N-representability conditions beyond T1 and T2: 6 electrons in 6 orbitals of NiSi at 2.75 Å

NiSi, with its nuclei 2.75 Å apart along z. We keep 6 electrons in 6 localized ROHF/def2-SVP orbitals of the triplet, and freeze the other 36. Filled in the mean field: 1 = d(Ni), 2 = πx(Ni–Si). Half filled: 3 = σ(Ni–Si), 4 = py(Si). Empty: 5 = πx*(Ni–Si), 6 = σ*(Ni–Si).

H = Σ h_pq E_pq + ½ Σ (pq|rs)(E_pq E_rs − δ_qr E_ps), where E_pq = a_p†a_q + b_p†b_q, and a and b annihilate up and down electrons. Our bounds are for this finite model, defined by these rounded integrals, with h_pq = h_qp, (pq|rs) = (qp|rs) = (rs|pq) and all others zero. All energies are in millihartree.
h11 = −2810, h22 = −2629, h33 = −1721, h44 = −1332, h55 = −1653, h66 = −1588, h13 = 445, h16 = 27, h25 = −643, h36 = −144
(11|11) = 769, (11|22) = 651, (11|33) = 332, (11|44) = 198, (11|55) = 314, (11|66) = 335, (22|22) = 645, (22|33) = 316, (22|44) = 210, (22|55) = 329, (22|66) = 317, (33|33) = 308, (33|44) = 278, (33|55) = 294, (33|66) = 241, (44|44) = 351, (44|55) = 296, (44|66) = 198, (55|55) = 340, (55|66) = 229, (66|66) = 263
(12|12) = 31, (13|13) = 83, (14|14) = 2, (15|15) = 9, (16|16) = 12, (23|23) = 10, (24|24) = 4, (25|25) = 142, (26|26) = 6, (34|34) = 15, (35|35) = 13, (36|36) = 38, (45|45) = 16, (46|46) = 6, (56|56) = 6
(11|13) = −189, (11|16) = −4, (11|25) = 230, (11|36) = 53, (22|13) = −143, (22|16) = −1, (22|25) = 218, (22|36) = 40, (33|13) = −10, (33|16) = −17, (33|25) = 21, (33|36) = −26, (44|13) = 34, (44|16) = −20, (44|25) = −48, (44|36) = −50, (55|13) = −9, (55|16) = −17, (55|25) = 5, (55|36) = −32, (66|13) = −38, (66|16) = 2, (66|25) = 59, (66|36) = 17
(12|15) = 14, (12|23) = −6, (12|26) = 2, (12|35) = −8, (12|56) = 2, (13|16) = −2, (13|25) = −92, (13|36) = −34, (14|34) = 5, (14|46) = −2, (15|23) = −7, (15|26) = 1, (15|35) = 1, (15|56) = −2, (16|25) = 8, (16|36) = 9, (23|26) = 2, (23|35) = −4, (23|56) = 4, (24|45) = −7, (25|36) = 43, (26|35) = 2, (34|46) = −6, (35|56) = −5

We want a narrow window on the energy E of the lowest triplet. What should we reach for if even the three-index conditions T1 and T2 aren't enough? The variational 2-RDM (two-electron reduced density matrix) lower bound, or bootstrap, is a semidefinite program. Its unknowns are the one- and two-body moments (expectation values), and it minimizes ⟨H⟩ under conditions that the true state meets. The moments that it finds, the minimizer, need not be those of any state. They can be taken real, and averaged over spin rotations and the changes of orbitals' signs that leave H unchanged. For an open shell, averaging over rotations makes the program smaller but the bound weaker. We start with the sum rules ⟨N⟩ = 6, ⟨E_pq N⟩ = 6⟨E_pq⟩ and ⟨S²⟩ = 2, and with ⟨O†O⟩ ≥ 0 for every O that removes two electrons (the P condition), adds two (Q) or moves one (G). Once we have added the three-index conditions, we set a target for the gap. At each step we try several further conditions, and keep the cheapest that meets the target, or else the cheapest that gains at least three quarters as much as the best.

For orbital 1, say, n1 = E11, m1 = 2 − n1, q1 = n1 − 1, S1 is its spin, and z1, s1 and d1 project on zero, single and double occupation. A configuration lists the number of electrons in each orbital. The upper bound comes from a trial state, here the lowest triplet eigenvector, at −7876.810. Its main configurations, with their weights rounded down, are 212100 65.9%, 211101 16.2%, 202110 12.2%, 201111 2.6%, 111102 0.83%, 210102 0.79%. Numbers are computed in floating point unless they are called proved. Proved bounds are rounded outwards. Unproved energies and gains can be off by 1 in their last digit, as we round them so that they add up. Working uses the printed numbers, an expectation value given without working uses the unrounded moments, and a 0 may be a small number rounded.

P, Q and G give −7888.894, which leaves a gap of 12.084. We show a few of the moments, rounded, in units of 10⁻³. We mostly pick ones that differ a lot from the trial state's, or that a test below depends on.
moment | meaning | trial state | minimizer
n5 | electrons in πx*(Ni–Si) | 160 | 566
s2 | πx(Ni–Si) singly occupied | 845 | 447
s4 | py(Si) singly occupied | 1000 | 711
m1n6 | holes in d(Ni) times electrons in σ*(Ni–Si) | 28 | 159
m1q3 | holes in d(Ni) times excess electrons in σ(Ni–Si) | 5 | 157
E52² | a pair from πx(Ni–Si) to πx*(Ni–Si) | 0 | −364
E31E52 | electrons from d(Ni) to σ(Ni–Si) and from πx(Ni–Si) to πx*(Ni–Si) | −9 | 176
Against the trial state, the minimizer changes the terms of H that move no electrons by +101.97. Among the others, it saves most on moving a pair from πx(Ni–Si) to πx*(Ni–Si) (−51.62), then two electrons from d(Ni) and πx(Ni–Si) to σ(Ni–Si) and πx*(Ni–Si) (−33.09), then two electrons from πx(Ni–Si) and σ(Ni–Si) to πx*(Ni–Si) and σ*(Ni–Si) (−17.65).

Erdahl's T1 condition is ⟨O†O + OO†⟩ ≥ 0 for any sum O of products of three annihilators. The three-body terms cancel. T2 is like T1, but for products of a creator followed by two annihilators. The negative eigenvalues of the whole T1 matrix, over spin orbitals, add up to −711 in those units, with most weight on products of the orbitals 245 (25%), 136 (23%), 235 (9%) and 346 (8%). Those of T2 add up to −1735, led by 2†24 (9%), 6†16 (5%), 6†26 (5%) and 6†56 (5%).

To find the numbered tests, we scan thousands of simple inequalities at the minimizer, and pick a few that it breaks, favouring short ones with a large estimated gain. For contrast, we sometimes add one that it meets.

(1) An odd number of electrons in σ(Ni–Si) and σ*(Ni–Si) leaves a net spin. With Y = 2 m1 − q3 − n6 and T = S3 + S6, Y + 2Tz is odd, so its square is at least 1, and averaging over rotations gives 3Y² + 4T² ≥ 3.
⟨Y²⟩ = ⟨1 + 4 m1 + n6 + 8 z1 − s3 + 2 d6 − 4 m1q3 − 4 m1n6 + 2 q3n6⟩ = 1000 + 4(199) + 301 + 8(9) − 454 + 2(24) − 4(157) − 4(159) + 2(−85) = 329
⟨T²⟩ = ⟨¾ s3 + ¾ s6 + 2 S3·S6⟩ = ¾(454) + ¾(252) + 2(−129) = 271.5
⟨3Y² + 4T² − 3⟩ = 3(329) + 4(271.5) − 3000 = −927, which is impossible. The trial state gives 143.

(2) X = q3 + n6 − m1, the electrons in d(Ni), σ(Ni–Si) and σ*(Ni–Si) less 3, takes integer values, so X² ≥ X.
⟨X⟩ = ⟨q3 + n6 − m1⟩ = 417 + 301 − 199 = 519
⟨X²⟩ = ⟨1 + m1 + n6 + 2 z1 − s3 + 2 d6 − 2 m1q3 − 2 m1n6 + 2 q3n6⟩ = 1000 + 199 + 301 + 2(9) − 454 + 2(24) − 2(157) − 2(159) + 2(−85) = 310
⟨½X(X − 1)⟩ = ½(310) − ½(519) = −104.5, which is impossible. The trial state gives 4.5.

T2′ extends T2 by letting each of its two squares add its own single annihilators, on any of the same orbitals, to O.
Adding all of T1, which costs 2695, leaves 8.997. Adding all of T2′ as well, which costs 30201, leaves 5.237.

Step 1. Together they give −7882.047, which leaves a gap of 5.237. We set a target of 0.2. The unit is now 10⁻⁴.
moment | meaning | trial state | minimizer
q4 | excess electrons in py(Si) | 0 | −4681
s4 | py(Si) singly occupied | 10000 | 5277
m1q3 | holes in d(Ni) times excess electrons in σ(Ni–Si) | 52 | 1727
S1·S4 | spin correlation of d(Ni) and py(Si) | −1 | 585
E52² | a pair from πx(Ni–Si) to πx*(Ni–Si) | 0 | −2600
Against the trial state, the minimizer changes the terms of H that move no electrons by +99.36. Among the others, it saves most on moving a pair from πx(Ni–Si) to πx*(Ni–Si) (−36.92), then an electron from πx(Ni–Si) to πx*(Ni–Si) (−31.82), then two electrons from d(Ni) and πx(Ni–Si) to σ(Ni–Si) and πx*(Ni–Si) (−17.12).

(3) While py(Si) holds one electron, the other orbitals have spin ½ or 3/2, to make 1 in all. Then S4·S = ½(S² + S4² − (S − S4)²) is 1 or −½. So S4·S ≤ s4.
⟨S4·S⟩ = ⟨¾ s4 + S1·S4 + S2·S4 + S3·S4 + S4·S5 + S4·S6⟩ = ¾(5277) + 585 + 727 + 638 + 462 + (−68) ≈ 6302
⟨s4 − S4·S⟩ = 5277 − 6302 = −1025, which is impossible. The trial state gives 246.

(4) X = q3 + n6 − m1, the electrons in d(Ni), σ(Ni–Si) and σ*(Ni–Si) less 3, takes integer values, so X² ≥ X.
⟨X⟩ = ⟨q3 + n6 − m1⟩ = 5414 + 3132 − 2729 = 5817
⟨X²⟩ = ⟨1 + m1 + n6 + 2 z1 − s3 + 2 d6 − 2 m1q3 − 2 m1n6 + 2 q3n6⟩ = 10000 + 2729 + 3132 + 2(37) − 3915 + 2(153) − 2(1727) − 2(1435) + 2(−215) = 5572
⟨½X(X − 1)⟩ = ½(5572) − ½(5817) = −122.5, which is impossible. The trial state gives 45. Mixing in 122.5/167.5 ≈ 73% of the trial state would repair it, so alone it can close at most that much of the gap.

(5) An orbital that is empty or doubly occupied acts as a spin ½ (Anderson's pseudospin), which adding a pair flips. W = ¼[(n2 − 1)(n5 − 1) + (E25² + E52²)] is a product of the pseudospins of πx(Ni–Si) and πx*(Ni–Si). It is ¼ or −¾ if neither is singly occupied, and otherwise 0. So W ≥ −¾(1 − s5).
⟨¾(1 − s5) + W⟩ = ⟨¾ − ¼ q2 − ¾ n5 + (3/2) d5 + ¼ q2n5 + ½ E52²⟩ = 7500 − ¼(2246) − ¾(6618) + (3/2)(1112) + ¼(−2344) + ½(−2600) = 1757, so it holds. The trial state gives 6336.

We can ask that a few orbitals have a positive reduced density matrix, with only the electron numbers and spins that the other orbitals can complete. Its higher moments are new unknowns, shared with any other condition on those orbitals. Three-positivity is ⟨O†O⟩ ≥ 0 for every O with terms of degree one and three, with the three-body moments as new unknowns.
A condition's cost is its number of Lagrange multipliers: one for an equation or inequality, and r(r + 1)/2 for each spin block with r rows, which makes 2034 for P, Q and G. Its least eigenvalue is that of its matrix at the current minimizer, in the moments' units, with a row for each distinct product of operators. Its gain is the rise in the bound when we add it and solve again. A density matrix has a row for each allowed state. Higher moments are chosen to make the least eigenvalue as large as possible, even where kept conditions share them.
To search for good orbitals for a type and size of condition, we find its least eigenvalue on up to 20 sets, and try those where it is lowest. Other candidates may just take the orbitals of a numbered test.
condition | cost | least eigenvalue | gain
(4) alone | 1 | – | 0.059
(3) for every choice of orbitals | 6 | – | 0.171
density matrix of {2,4,5} | 103 | −15 | 1.221
density matrix of {1,2,3,5} | 813 | −14 | 3.106
density matrix of {2,4,5,6} | 813 | −21 | 2.200
density matrix of {3,4,5,6} | 813 | −9.1 | 0.531
density matrices of all triples | 2060 | −15 | 2.392
three-positivity on {1,3,4,6} | 5732 | −28 | 0.432
three-positivity on {1,2,3,5,6} | 21330 | −42 | 4.280
three-positivity on {1,3,4,5,6} | 21330 | −29 | 0.507
We keep three-positivity on {1,2,3,5,6}, and the gap falls to 0.957.

Step 2.
moment | meaning | trial state | minimizer
q4 | excess electrons in py(Si) | 0 | −3485
s4 | py(Si) singly occupied | 10000 | 6478
S4·S6 | spin correlation of py(Si) and σ*(Ni–Si) | −427 | −157
E52² | a pair from πx(Ni–Si) to πx*(Ni–Si) | 0 | −1796
E52E63 | electrons from πx(Ni–Si) to πx*(Ni–Si) and from σ(Ni–Si) to σ*(Ni–Si) | 1552 | 492

(6) Let T = S1 + S4, the spin of d(Ni) and py(Si), and R = S − T. They must couple to spin 1, so T·S = ½(S² + T² − R²) is 0 if T² = 0, and otherwise has these ranges: T² = ¾, −½ to 1; T² = 2, −1 to 2. So 4 T² − 3 T·S ≥ 0.
⟨T²⟩ = ⟨¾ s1 + ¾ s4 + 2 S1·S4⟩ = ¾(413) + ¾(6478) + 2(34) ≈ 5236
⟨T·R⟩ = ⟨S1·S2 + S1·S3 + S1·S5 + S1·S6 + S2·S4 + S3·S4 + S4·S5 + S4·S6⟩ = 18 + (−89) + 32 + 15 + 1417 + 528 + 489 + (−157) = 2253
With T·S = T² + T·R, ⟨4 T² − 3 T·S⟩ = ⟨T² − 3 T·R⟩ = 5236 − 3(2253) = −1523, which is impossible. The trial state gives 1053.

The Brillouin conditions are ⟨[H, E_pq]⟩ = 0, which holds in any eigenstate.
condition | cost | least eigenvalue | gain
Brillouin conditions | 15 | – | 0.000
(6) for every choice of orbitals | 15 | – | 0.139
density matrix of {2,4,6} | 103 | −8.8 | 0.066
density matrix of {1,2,3,5} | 813 | −8.2 | 0.603
density matrix of {2,4,5,6} | 813 | −14 | 0.515
density matrix of {3,4,5,6} | 813 | −7.6 | 0.401
three-positivity on {1,3,4,6} | 5732 | −23 | 0.218
three-positivity on {1,2,3,4,6} | 21330 | −24 | 0.238
three-positivity on {1,3,4,5,6} | 21330 | −23 | 0.227
We keep the density matrix of {1,2,3,5}, and the gap falls to 0.354.

Step 3.
moment | meaning | trial state | minimizer
n5 | electrons in πx*(Ni–Si) | 1599 | 2729
q4 | excess electrons in py(Si) | 0 | −1219
s4 | py(Si) singly occupied | 10000 | 8775
E52² | a pair from πx(Ni–Si) to πx*(Ni–Si) | 0 | −278
E52E63 | electrons from πx(Ni–Si) to πx*(Ni–Si) and from σ(Ni–Si) to σ*(Ni–Si) | 1552 | 1272

condition | cost | least eigenvalue | gain
density matrix of {3,4,6} | 103 | −1.8 | 0.038
density matrix of {1,3,4,6} | 813 | −1.2 | 0.129
density matrix of {2,3,4,6} | 813 | −0.53 | 0.064
density matrix of {2,4,5,6} | 813 | −0.18 | 0.101
density matrix of {3,4,5,6} | 813 | −0.57 | 0.049
three-positivity on {1,3,4,6} | 5732 | −11 | 0.085
three-positivity on {1,2,3,4,6} | 21330 | −11 | 0.088
three-positivity on {1,3,4,5,6} | 21330 | −11 | 0.088
We keep the density matrix of {1,3,4,6}, and the gap falls to 0.225.

Step 4. The unit is now 10⁻⁵.
moment | meaning | trial state | minimizer
q4 | excess electrons in py(Si) | 0 | −4759
s4 | py(Si) singly occupied | 100000 | 95168
q4n5 | excess electrons in py(Si) times electrons in πx*(Ni–Si) | 0 | −4802
E52² | a pair from πx(Ni–Si) to πx*(Ni–Si) | 0 | −1394
E52E63 | electrons from πx(Ni–Si) to πx*(Ni–Si) and from σ(Ni–Si) to σ*(Ni–Si) | 15519 | 14145
Against the trial state, the minimizer changes the terms of H that move no electrons by −1.451. Among the others, it saves most on moving a pair from πx(Ni–Si) to πx*(Ni–Si) (−1.979), then two electrons from πx(Ni–Si) and σ(Ni–Si) to πx*(Ni–Si) and σ*(Ni–Si) (−1.168), then two electrons from σ(Ni–Si) and πx*(Ni–Si) to πx(Ni–Si) and σ*(Ni–Si) (−0.889).

condition | cost | least eigenvalue | gain
density matrix of {2,4,5} | 103 | 0 | 0.001
density matrix of {1,2,3,6} | 813 | −0.75 | 0.039
density matrix of {2,3,4,5} | 813 | −3.2 | 0.088
density matrix of {2,4,5,6} | 813 | −1.8 | 0.096
three-positivity on {2,3,4,5} | 5732 | −60 | 0.056
three-positivity on {1,2,3,4,5} | 21330 | −86 | 0.084
three-positivity on {2,3,4,5,6} | 21330 | −72 | 0.081
We keep the density matrix of {2,4,5,6}, and the gap falls to 0.129.

These four additions cost 23769, and meet the target. Leaving out each addition in turn would lose 1.016, 0.094, 0.124 and 0.096. With our additions but without T2′, the gap would be 0.597. For the member of the multiplet with Sz = S, which S₊ annihilates, instead of the average over rotations, P, Q, G, T1 and T2′ alone would leave 0.139.

For the conditions that we kept, the Lagrange multipliers write H as a constant plus terms with nonnegative expectation values (a sum-of-squares certificate, too long to print). Rounding them and the trial state, checking in exact arithmetic and rounding the result outwards proves −7876.940 ≤ E ≤ −7876.810.
Evaluating the certificate in the trial state shows where the remaining gap is, rounded so as to add up: 0.001 in P, 0.001 in all of T1, 0.028 in all of T2′, 0.055 in three-positivity on {1,2,3,5,6}, 0.004 in the density matrix of {1,2,3,5}, 0.007 in the density matrix of {1,3,4,6} and 0.033 in the density matrix of {2,4,5,6}. The other conditions have under 0.001 each.